Temple's inequality by Wick ordering in two dimensions

(a) A particle in two dimensions has H = −∇² + V with V = x⁴/5 + y⁴/10 + xy/5 + 4y² (ħ²/2m = 1). E₀ is its lowest energy. Enclose E₀ from the mean and variance of H in a Gaussian.
(b) As in (a), with V = x⁴/5 + y⁴/10 + 2xy + 4y².

Bounds are rounded outwards (lower ones down, upper ones up), and energy variances are rounded up. Gaps and percentages come from the rounded numbers as printed.

(a) The ground state is unchanged by every reversal of coordinates that keeps V; let E₁ be the next such level. With V₀ = x² + 4y²,
  V − V₀ = (1/5)(x² − y²/4 − 5/2)² + (7/80)(y² − 10/7)² + (1/10)(xy + 1)² − 107/70
V₀'s first such excited state is the one that grows as x² times its Gaussian, at 1 + 2 + 2 + 2 = 7, so E₁ ≥ 7 − 107/70 > 27/5 = ρ. If E₁ ≥ ρ, then (H − E₀)(H − ρ) ≥ 0, so a state of mean energy η < ρ and variance σ² gives Temple's bounds η − σ²/(ρ − η) ≤ E₀ ≤ η.

If a Gaussian φ² gives x the variance α, the Wick powers :x²: = x² − α, :x³: = x³ − 3αx and :x⁴: = x⁴ − 6αx² + 3α² are orthogonal, with ⟨(:xⁿ:)²⟩ = n!αⁿ. Mixed powers are their products. In them, the constant term of Hφ/φ is η and the rest gives σ².

Take φ = e^(−x²/2 − y²), with variances (1/2, 1/4). Then
  Hφ/φ = x⁴/5 + y⁴/10 − x² + xy/5 + 3
    = (1/5):x⁴: + (1/10):y⁴: − (2/5):x²: + (1/5):xy: + (3/20):y²: + 427/160
  σ² = (1/5)²(3/2) + (1/10)²(3/32) + (2/5)²(1/2) + (1/5)²(1/8) + (3/20)²(1/8) ≤ 0.149
with 54% of that from :x²:. So η = 427/160 and E₀ ≥ 427/160 − 0.149/(27/5 − 427/160) > 2.614.

Take φ = e^(−9x²/20 − y²), with variances (5/9, 1/4). Then
  Hφ/φ = x⁴/5 + y⁴/10 − 81x²/100 + xy/5 + 29/10
    = (1/5):x⁴: + (1/10):y⁴: − (43/300):x²: + (1/5):xy: + (3/20):y²: + 2293/864
  σ² = (1/5)²(5000/2187) + (1/10)²(3/32) + (43/300)²(50/81) + (1/5)²(5/36) + (3/20)²(1/8) ≤ 0.114
with 80% of that from :x⁴:. So η = 2293/864 and E₀ ≥ 2293/864 − 0.114/(27/5 − 2293/864) > 2.612.

So 2.614 ≤ E₀ ≤ 2.654, a gap of 1.5% of the zero-point energy. Numerically (uncertified) E₀ ≈ 2.6374. On the same scale the lower bounds 2.614 and 2.612 miss it by 0.89% and 0.96%, and the upper bounds 2.669 and 2.654 by 1.2% and 0.63%.

(b) With V₀ = x² + y²,
  V − V₀ = (1/5)(x² − y²/4 − 13/4)² + (7/80)(y² − 5/7)² + (1/10)(xy + 1)² + (3/10)(x + 3y)² + y²/10 − 79/35
V₀'s first such excited state is the one that grows as x² times its Gaussian, at 1 + 1 + 2 + 2 = 6, so E₁ ≥ 6 − 79/35 > 37/10 = ρ.

Take φ = e^(−x²/2 − y²), with variances (1/2, 1/4). Then
  Hφ/φ = x⁴/5 + y⁴/10 − x² + 2xy + 3
    = (1/5):x⁴: + (1/10):y⁴: − (2/5):x²: + 2:xy: + (3/20):y²: + 427/160
  σ² = (1/5)²(3/2) + (1/10)²(3/32) + (2/5)²(1/2) + 2²(1/8) + (3/20)²(1/8) ≤ 0.644
with 78% of that from :xy:. So η = 427/160 and E₀ ≥ 427/160 − 0.644/(37/10 − 427/160) > 2.04.

So 2.04 ≤ E₀ ≤ 2.67, a gap of 24% of the zero-point energy (2.60). Numerically (uncertified) E₀ ≈ 2.522. On the same scale the lower bound misses it by 19%, and the upper by 5.7%.